Building a superpotential for a rounded exponential well in two dimensions, one function at a time

In the continuum in two dimensions, H = −∇² + V(r) (ħ = 1, mass ½), with V(r) = −60(1 + r)e^(−r). Bound the lowest level E with m = 0 and with |m| = 1 by factorizing H. Errors are relative to the binding energy.

Bounds are rounded outwards (lower ones down, upper ones up). Errors come from the printed numbers, unless stated otherwise.

For m = 0 and any φ(r), let A = d/dr − 1/(2r) + φ. On reduced radial functions H = A†A + L, where L = V + φ′ + φ/r − φ², so E ≥ inf L (Barta), as A†A ≥ 0. If the solution of Au = 0 has a finite norm and energy, it gives the upper bound ⟨L⟩. Maximizing inf L is a convex problem. Of 27 candidate terms, each step adds the one that does best and can be rounded and proved in interval arithmetic, with near ties going to the shorter formula. A few of the others, picked by rank, are compared with it, using unrounded and uncertified optima. The tables give each step's bounds, L at a few radii, and the time to round and prove the lower bound. Errors are measured from the middle of the node count's interval.

1. Alone, r/(4 + r²) leaves an error of 0.27%. Using r e^(−0.25r²) instead would make it 1.2 times as large, and using r e^(−0.5r) instead would make it 4.1 times as large. With φ = 17.6r/(4 + r²), L = 35.2/(4 + r²) − 60e^(−r) − 60r e^(−r) − 344.96r²/(4 + r²)² ≥ −51.21, tightest at r ≈ 0 and 0.75. Here u = √r (4 + r²)^(−8.8).
2. Adding r e^(−5r) removes 58% of the error. That gain would be 98% as large with r/√(0.04 + r²), 80% with e^(−0.5r) and under 1% with 1/r. With φ = 17.36r/(4 + r²) + 0.2r e^(−5r), L = 34.72/(4 + r²) − 60e^(−r) − 60r e^(−r) − 336.0896r²/(4 + r²)² + 0.4e^(−5r) − r e^(−5r) − 6.944r²e^(−5r)/(4 + r²) − 0.04r²e^(−10r) ≥ −51.131, tightest at r ≈ 0.19 and 0.64. Here u = √r (4 + r²)^(−8.68) exp(0.008e^(−5r) + 0.04r e^(−5r)).
3. Adding r e^(−0.25r²) removes 46% of the error. That gain would be 56% as large with r/√(4 + r²), under 1% with 1/√r and under 1% with a constant. With φ = 33.5r/(4 + r²) + 0.2r e^(−5r) − 4.02r e^(−0.25r²), φ′ = −33.5(2 + r)(r − 2)/(4 + r²)² + (0.2 − r)e^(−5r) + 2.01(r² − 2)e^(−0.25r²) and L ≥ −51.105, tightest at r ≈ 0.20 and 0.66.

A validated node count gives −51.074114 < E < −51.074113.
step | lower | error | upper | error | L(0.03) | L(0.2) | L(0.41) | L(0.69) | L(1) | time
1 | −51.21 | 0.27% | −51.0723 | 0.0036% | −51.19 | −51.08 | −51.04 | −51.19 | −50.90 | 10 ms
2 | −51.131 | 0.11% | −51.0707 | 0.0067% | −50.997 | −51.130 | −51.104 | −51.122 | −50.659 | 30 ms
3 | −51.105 | 0.060% | −51.07371 | 0.00079% | −50.967 | −51.105 | −51.082 | −51.103 | −50.875 | 0.2 s

Refitting without one term multiplies the final unrounded error by 2.7 (r/(4 + r²)), 3.8 (r e^(−5r)) and 1.8 (r e^(−0.25r²)). At step 3 the dual optimum (uncertified), the lowest-energy distribution that these terms can't rule out, puts probabilities 0.4737, 0.5255 and 0.0008 at r ≈ 0.210, 0.651 and 2.92. Its ⟨r⟩ ≈ 0.444 and ⟨V⟩ ≈ −55.0 compare with the true 0.443 and −55.0.

For |m| = 1, L = V + φ′ + 3φ/r − φ².

1. Alone, r/(4 + r²) leaves an error of 0.49%. Using r e^(−0.25r²) instead would make it 1.5 times as large, and using r/√(1 + r²) instead would make it 2.9 times as large. With φ = 16.6r/(4 + r²), L = 66.4/(4 + r²) − 60e^(−r) − 60r e^(−r) − 308.76r²/(4 + r²)² ≥ −43.4, tightest at r ≈ 0 and 0.80. Here u = r^(3/2) (4 + r²)^(−8.3).
2. Adding r e^(−0.25r²) removes 43% of the error. That gain would be 28% as large with r/√(4 + r²). With φ = 31.9r/(4 + r²) − 3.8r e^(−0.25r²), L = 127.6/(4 + r²) − 60e^(−r) − 60r e^(−r) − 1081.41r²/(4 + r²)² − 15.2e^(−0.25r²) + 1.9r²e^(−0.25r²) + 242.44r²e^(−0.25r²)/(4 + r²) − 14.44r²e^(−0.5r²) ≥ −43.31, tightest at r ≈ 0, 0.83 and 2.9. Here u = r^(3/2) (4 + r²)^(−15.95) exp(−7.6e^(−0.25r²)).
3. Adding r e^(−25r²) removes 26% of the error. That gain would be 92% as large with e^(−5r). With φ = 31.9r/(4 + r²) − 3.84r e^(−0.25r²) + 0.09r e^(−25r²), φ′ = −31.9(2 + r)(r − 2)/(4 + r²)² + 1.92(r² − 2)e^(−0.25r²) + (0.09 − 4.5r²)e^(−25r²) and L ≥ −43.279, tightest at r ≈ 0.24 and 0.75.

A validated node count gives −43.189696 < E < −43.189695.
step | lower | error | upper | error | L(0.2) | L(0.43) | L(0.68) | L(0.98) | L(2) | time
1 | −43.4 | 0.49% | −43.172 | 0.041% | −43.27 | −43.21 | −43.36 | −43.25 | −35.36 | 10 ms
2 | −43.31 | 0.28% | −43.18872 | 0.0023% | −43.18 | −43.12 | −43.26 | −43.25 | −42.02 | 30 ms
3 | −43.279 | 0.21% | −43.1873 | 0.0055% | −43.267 | −43.224 | −43.272 | −43.156 | −41.74 | 70 ms

These factorizations alone put the excitation energy between 7.79 and 7.92.